Error bounds on the N–S midpoint density in triplet HNS

HNS lies in the yz plane, with z pointing from N to S and H on the +y side. It has N–H = 1.02 Å, N–S = 1.57 Å and ∠HNS = 127°. Ĥ is the Coulomb Hamiltonian of 12 electrons (12 more are frozen) in 9 orbitals: 6a′² 7a′² 8a′² 9a′² 2a″² 10a′¹ 3a″¹ of Hartree–Fock (ROHF) in cc-pVDZ, and the 2 virtual combinations closest to the STO-3G space. Its rounded integrals define a finite-basis problem, not the continuum one. Energies are in mEh, with totals counted from E(ROHF) = −452.490 Eh. The spin-averaged Fock levels are 6a′ −1201 (59% on N), 7a′ −864 (48% on S), 8a′ −619 (49% on S), 9a′ −501 (67% on N), 2a″ −468 (75% on S), 10a′ −172 (78% on S), 3a″ −136 (75% on N), 11a′ 434 (47% on S) and 12a′ 618. Percentages are uncertified weights of orbitals on atoms and, below, of vectors in excitations i → a of the ROHF determinant (only the largest are listed).

ψ is the lowest of 1722 ³A″ states (in Cs), and A is the N–S midpoint density, the density of all electrons halfway between those nuclei (in a₀⁻³). Operators are projected on these states. Atomic orbitals are the valence STO-3G functions, projected on the active orbitals and Löwdin-orthogonalized. Enclose ⟨A⟩ in ψ from the means E, a and standard deviations σ, Δ of Ĥ, A in trial states φ: configuration interaction truncated by excitation rank. A sharp floor under the second level may be used. Bounds are rounded outwards. Widths are taken from the printed bounds; other table entries, intermediate steps and diagnostics use unrounded values.

As an exception, ratios quoted in the text come from the printed numbers. Bounds on sin θ are rounded up, and the worst-case cos θ down.

The one-electron matrix of A has the rounded eigenvalues 0 (×8), 0.1372, and the frozen electrons add 0.0017. Filling the unrounded ones from either end with 7 up spins and 5 down spins gives A₋ = 0.001 ≤ A ≤ A₊ = 0.277. Shell by shell, ROHF gives 0.00171 (frozen electrons) + 2×0.06394 (6a′) + 2×0.01625 (7a′) + 2×0.03049 (8a′) + 2×0.01785 (9a′) + 0.00207 (10a′) ≈ 0.2608. The determinant's Δ² = 2×0.0205² (6a′ → 11a′) + 2×0.0142² (8a′ → 11a′) + 2×0.0108² (9a′ → 11a′) + 2×0.0103² (7a′ → 11a′) + 0.0115² (6a′ → 10a′) + 0.00794² (8a′ → 10a′) + … ≈ 0.0444², and its σ² = 336² is 6.4% 8a′² → 12a′², 5.9% 7a′ 8a′ → 12a′² and 5.8% 6a′² → 11a′². The second ³A″ level (57% 9a′ → 10a′), rounded down, is β = 64. A verified Cholesky factorization of Ĥ − β plus a rank-one term proves that only ψ lies below it (this step needs the whole matrix, and is not timed below).

Write ψ = φ cos θ + χ sin θ, with χ ⊥ φ. Any admixture of levels above β adds to the spread of φ's energy, so (Temple, Eckart) tan θ ≤ σ/(β − E), which for CISD is 98.04/(64 + 71.3): at worst, sin θ = 0.5868 and cos θ = 0.8097. If B ⪰ 0 has mean b in φ, Cauchy–Schwarz gives ⟨B⟩ ≥ ⟨ψ|B|φ⟩²/b ≥ (b cos θ − Δ sin θ)²/b for a positive bracket (Weinhold). Here a = 0.2579 and Δ = 0.04803. For B = A − 0.001 the bracket is 0.2569×0.8097 − 0.04803×0.5868 = 0.1798, so ⟨A⟩ ≥ 0.001 + 0.1798²/0.2569 ≈ 0.126. For B = 0.277 − A the bracket is 0.0191×0.8097 − 0.04803×0.5868 = −0.0127, which adds nothing to A₊.

The same steps for each trial state, with the milliseconds taken to find it, give:
φ | dimension | ms | E | σ | a | Δ | sin θ ≤ | lower | upper
ROHF | 1 | <0.1 | 0.0 | 336 | 0.2608 | 0.0444 | 0.983 | A₋ | A₊
CIS | 32 | 0.4 | −3.4 | 330 | 0.2607 | 0.0446 | 0.980 | A₋ | A₊
CISD | 250 | 5 | −71.3 | 98.0 | 0.2579 | 0.0480 | 0.587 | 0.126 | A₊
CISDT | 824 | 73 | −72.5 | 87.0 | 0.2575 | 0.0486 | 0.538 | 0.141 | A₊
CISDTQ | 1449 | 420 | −75.4 | 12.6 | 0.2572 | 0.0490 | 0.0901 | 0.246 | 0.266
CISDTQ5 | 1698 | 910 | −75.4 | 8.94 | 0.2571 | 0.0490 | 0.0640 | 0.249 | 0.263

The width at CISDTQ5 is 3.8 times 0.00369, the distance from ROHF's 0.26084 to the uncertified true 0.25715.

Diagonalization (uncertified) gives E₀ = −75.40 and ⟨A⟩ = 0.25715, and locates the slack. For some of the trial states, the table compares the bound on sin θ that an exact E₀ would allow with the true value, and then shows what the error χ is made of and how much it changes ⟨A⟩:
φ | E − E₀ | Eckart's √((E − E₀)/(β − E₀)) | true sin θ | χ | unsigned cosine of χ and (A − a)φ | linear term, sin 2θ ⟨χ, Aφ⟩ | ⟨A⟩ − a
CISD | 4.1 | 0.18 | 0.061 | 32% quadruples | 0.092 | −0.00054 | −0.00074
CISDT | 2.9 | 0.15 | 0.042 | 69% quadruples | 0.048 | −0.00019 | −0.00035
CISDTQ | 0.041 | 0.018 | 0.0034 | 54% 5-fold excitations | 0.028 | −9.2×10⁻⁶ | −1.1×10⁻⁵
CISDTQ5 | 0.020 | 0.012 | 0.0022 | 97% 6-fold excitations | 0.013 | −2.9×10⁻⁶ | −3.8×10⁻⁶

At CISDT, the bound on sin θ is 13 times the truth: it allows for an error only 139 above E₀, while the root-mean-square excitation is 2090. For CISDT, (A − a)φ is 73% singles and χ mainly quadruples, and taking the two as parallel overstates the linear term 21-fold.

With CISDTQ5's sin θ ≤ 0.0640, other observables are bounded too:
observable | range | ROHF | a | Δ | lower | upper
double occupancy of H, n↑n↓ in its atomic 1s orbital | [0, 1] | 0.156 | 0.120 | 0.325 | 0.081 | 0.165
kinetic energy, ½Σp² over the 12 active electrons (in Eh) | [20.6, 31.5] | 22.91 | 22.96 | 1.60 | 22.75 | 23.21

Varying N–S, with new orbitals, CISDTQ5 gives:
N–S | β − E | σ | sin θ ≤ | range | a | Δ | lower | upper
1.40 Å | 197 | 5.91 | 0.0301 | [0.006, 0.365] | 0.3487 | 0.0523 | 0.3452 | 0.3518
1.57 Å | 139 | 8.94 | 0.0640 | [0.001, 0.277] | 0.257 | 0.0490 | 0.249 | 0.263
1.80 Å | 92 | 10.9 | 0.118 | [0, 0.186] | 0.167 | 0.0391 | 0.155 | 0.176
2.10 Å | 63 | 7.97 | 0.127 | [0, 0.107] | 0.093 | 0.0254 | 0.084 | 0.099
2.50 Å | 46 | 2.23 | 0.0482 | [0, 0.0521] | 0.0427 | 0.0144 | 0.0412 | 0.0442

So ⟨A⟩ falls at each step from 1.40 Å to 2.50 Å.